Levels of the one-dimensional well 1/(1 + x²)⁶, from integrals of the potential

On the whole line, H = −d²/dx² − g v(x), with v = 1/(1 + x²)⁶. Write its levels as −κ², with κ₁ > κ₂ > …. Bound κ₁ for g = 1.5, 6, 13, 25, 50 and 120, using only integrals of v and its derivatives. Relative errors are in brackets.

Bounds are rounded outwards (lower ones down, upper ones up). Percentages come from the printed numbers.

The Faddeev–Zakharov trace identities say that Σκ = I₁ + m₀, Σκ³ = I₃ − 3m₂, Σκ⁵ = I₅ + 5m₄ and Σκ⁷ = I₇ − 7m₆. The I are the Korteweg–de Vries integrals below, and mₙ = −∫₀^∞ kⁿ ln|t(k)| dk/π, where t is the transmission amplitude. Since |t| ≤ 1, the mₙ are moments of a positive measure, and dropping them gives bounds that alternate in direction.

Here v′ = −12x/(1 + x²)⁷ and v″ = 12(13x² − 1)/(1 + x²)⁸. Over the whole line, and enclosed in interval arithmetic,
∫v = 63π/256 ≈ 0.7731263
∫v² = 88179π/524288 ≈ 0.5283785
∫v³ = 583401555π/4294967296 ≈ 0.42673434
∫v⁴ = 514589420475π/4398046511104 ≈ 0.3675792
∫v′² = 468027π/524288 ≈ 2.8044704
∫vv′² = 1074687075π/2147483648 ≈ 1.572179
∫v″² = 16380945π/1048576 ≈ 49.07823

I₁ = (1/4)∫gv ≈ 0.1932816g
I₃ = (3/16)∫g²v² ≈ 0.09907097g²
I₅ = (5/32)∫(g³v³ − g²v′²/2) ≈ 0.06667724g³ − 0.2190993g²
I₇ = (35/256)∫(g⁴v⁴ − 2g³vv′² + g²v″²/5) ≈ 0.05025497g⁴ − 0.4298927g³ + 1.341983g²

For g ≤ 13 there is exactly one level: I₁ > 0 requires one, a wall at x = 0 removes at most one, and a validated node count finds none on either side of it. So κ₁ lies above I₁ and I₅^(1/5) (if I₅ > 0), and below I₃^(1/3) and I₇^(1/7). Cauchy–Schwarz does better: m₂² ≤ m₀m₄ raises the lower bound, and m₄² ≤ m₂m₆ lowers the upper one. Errors are measured from the middle of the node count's interval.
- g = 1.5: the four integrals are about 0.289922, 0.222910, −0.267938 and 1.82299. So κ₁ is above 0.289 (41%), and below 0.607 (24%) and 1.090 (122%). Cauchy–Schwarz leaves 0.354 (28%) to 0.559 (14%), and node counting gives 0.4903 < κ₁ < 0.4904.
- g = 6: the four integrals are about 1.15969, 3.56655, 6.51471 and 20.5850. So κ₁ is above 1.15 (23%) and 1.454 (2.3%), and below 1.528 (2.7%) and 1.541 (3.5%). Cauchy–Schwarz leaves 1.467 (1.4%) to 1.4964 (0.53%), and node counting gives 1.48847 < κ₁ < 1.48848.
- g = 13: the four integrals are about 2.51266, 16.7430, 109.462 and 717.653. So κ₁ is above 2.512 (1.8%) and 2.55771 (0.010%), and below 2.55826 (0.011%) and 2.55852 (0.021%). Cauchy–Schwarz leaves 2.55772 (0.0099%) to 2.558041 (0.0027%), and node counting gives 2.557972 < κ₁ < 2.557973.

With any number of levels, κ₁³ ≤ I₃, κ₁⁷ ≤ I₇ and κ₁² ≥ I₅/I₃. If κ₁³ has to exceed I₃/2, then κ₁⁵ + (I₃ − κ₁³)^(5/3) ≥ I₅ is stronger.
- g = 25: the four integrals are about 4.83204, 61.9194, 904.895 and 13752.5. So κ₁ is below 3.957 (1.4%) and 3.90120 (0.019%), and above 3.822 (2.0%) and 3.8977 (0.071%). As I₁ exceeds the best upper bound, there are at least two levels. Node counting gives 3.900453 < κ₁ < 3.900454, and numerically κ ≈ 3.900 and 1.298, whose cubes make up 99% of I₃.
- g = 50: the four integrals are about 9.66408, 247.677, 7786.91 and 263712. So κ₁ is below 6.29 (6.0%) and 5.950 (0.29%), and above 5.60 (5.6%) and 5.9306 (0.038%). As I₁ exceeds the best upper bound, there are at least two levels. Node counting gives 5.93282 < κ₁ < 5.93283, and numerically κ ≈ 5.933, 3.374 and 0.6040, whose cubes make up 99.9% of I₃.
- g = 120: the four integrals are about 23.1938, 1426.62, 112063 and 9697340. So κ₁ is below 11.26 (15%) and 9.96 (1.8%), and above 8.86 (9.4%). As I₁ exceeds twice the best upper bound, there are at least three levels. Node counting gives 9.784 < κ₁ < 9.785, and numerically κ ≈ 9.784, 7.264, 4.639 and 1.858, whose cubes make up 99.97% of I₃.